Is there a gap in a qubit chain with the moves 0010 ↔ 1000 and 0110 ↔ 1100?

Each site of an infinite chain has the states |0⟩, |1⟩, and H = Σhᵢ, where hᵢ acts on 4 consecutive sites as P₁ + P₂ + (1/2)P₃, with orthogonal projectors on
P₁: 2|0010⟩ − 3|1000⟩
P₂: 3|0110⟩ − |1100⟩
P₃: the span of |0101⟩, |1010⟩, |1111⟩
Bound Δ, the infimum of the positive spectrum over all finite defects and domain walls between zero-energy states.

All bounds are rounded outwards (lower ones down, upper ones up). The percentage width comes from the printed bounds, as does the percentage after “at least”, which is rounded down.

The moves conserve the count N(1). Up to period 3, the repeating pattern on which no term acts is 0.

Upper bounds. H maps a finite defect in such patterns only to other shapes and positions of it, and any positive level among these is at least Δ (z is the Bloch phase per step, tried at ±1). A search of hundreds of defects for low levels gave this example:
- …000 1 000… only hops, in steps of 2. On it 13H = 13 − 6z − 6z⁻¹. At z = 1 this is 1/13.

On 5 sites, h₁+h₂ splits the strings on which it acts into connected classes:
00010 01000 (and 3 more with this spectrum): [[4,−6], [−6,9]]/13, eigenvalues 0, 1
00101 10001: [[21,−12], [−12,18]]/26, characteristic polynomial 26x² − 39x + 9, eigenvalues (39 − 3√65)/52, (39 + 3√65)/52
00110 01100 10010 11000: [[117,−39,0,0], [−39,130,0,−39], [0,0,40,−60], [0,−39,−60,103]]/130, characteristic polynomial x(x − 1)(1300x² − 2600x + 1093), eigenvalues 0, 0.601, 1, 1.40
01010 (and 2 more with this spectrum): 1
01011 (and 4 more with this spectrum): 1/2

On 7 sites, h₁+h₂+h₃+h₄ has these lowest classes:
0000101 0010001 1000001: [[21,−12,0], [−12,26,−12], [0,−12,18]]/26, characteristic polynomial 338x³ − 845x² + 552x − 81, eigenvalues 0.207, 0.752, 1.54
the 9 strings connected to 0000110: eigenvalues 0.0583, 0.172, 0.415, 0.618, …
0001101 0011001 0100101 0110001 1001001 1100001: [[117,−39,0,0,0,0], [−39,130,0,−39,0,0], [0,0,105,−60,0,0], [0,−39,−60,220,0,−39], [0,0,0,0,40,−60], [0,0,0,−39,−60,103]]/130, eigenvalues 0.00950, 0.519, 0.685, 1.03, …
the 9 strings connected to 0010110: eigenvalues 0.0328, 0.0409, 0.545, 0.828, …
0101101 0111001: [[14,−3], [−3,1]]/10, characteristic polynomial 20x² − 30x + 1, eigenvalues (15 − √205)/20, (15 + √205)/20
0110110 0111100 1011010 1100110 1101100 1110010 1111000: [[234,−39,0,−39,0,0,0], [−39,78,0,0,0,0,0], [0,0,182,0,0,−39,0], [−39,0,0,130,−39,0,0], [0,0,0,−39,130,0,−39], [0,0,−39,0,0,53,−60], [0,0,0,0,−39,−60,168]]/130, eigenvalues 0.132, 0.508, 0.648, 1.13, …
1010110 1011100: [[19,−3], [−3,1]]/10, characteristic polynomial 10x² − 20x + 1, eigenvalues (10 − 3√10)/10, (10 + 3√10)/10

Lower bounds. Let εₘ be the least nonzero level of m consecutive terms with open ends. Terms more than 3 apart commute, so their products are ≥ 0, and ‖h‖ ≤ 1. Squaring the block and adding its translates, as Knabe did, then gives Δ ≥ (mεₘ − 3²)/(m − 3), which no length below makes positive. More flexibly, a semidefinite program makes Σᵢⱼhᵢhⱼ/(m − |i − j|) − γΣhᵢ/m + Y⊗1 − 1⊗Y ≥ 0 on the block, where Y acts on the excited states of m − 1 terms, within each class of strings that they connect. Over all translates Y cancels and only distant products are missing, so H² ≥ γH and Δ ≥ γ.
m | largest matrix | εₘ ≥ | in the class of | unknowns in Y | γ | seconds
4 | 9 | 0.00949 | 0001101 | 81 | fails (≈ −0.50) | 0.09
5 | 17 | 0.00949 | 00011011 | 282 | fails (≈ −0.017) | 0.2
6 | 33 | 0.00949 | 000110111 | 889 | 0.0336 | 1
7 | 57 | 0.00949 | 0001101110 | 2865 | 0.0391 | 8
8 | 96 | 0.00949 | 00011011101 | – | not run | 0.4
9 | 181 | 0.00949 | 000110111011 | – | not run | 0.7

What mattered at m = 6. Each version of that inequality is limited by a worst block state (uncertified), whose products at distance 0, 1, … add up to about the best γ, in units of its energy. With Y = 0 it has 8.1, 16.2, 16.2, 25.3, 17.1, 17.1% of its energy on successive terms (averaged over degenerate states), whereas Y forces equal shares.
version | % of its energy in the leading parts of h | products by distance | γ
Y = 0 | P₂: 52, P₃: 48 | 0.758, 0.291, −0.711, −0.948, ≈0, ≈0 | none
no products beyond distance 3 | P₂: 44, P₃: 42, P₁: 14 | 0.790, 0.127, −0.614, −0.315 | none
full | P₂: 46, P₃: 44, P₁: 10 | 0.7780, 0.1384, −0.5940, −0.3028, 0.0016, 0.0126 | 0.0336

So 0.0391 ≤ Δ ≤ 1/13, a width of 49% of the upper bound. The level ε₉ ≤ 0.00950, with 30, 2, 41, 27, ≈0, ≈0, ≈0, ≈0, ≈0% of its energy on successive terms, lies at least 75% below Δ: the ends put it inside the bulk gap.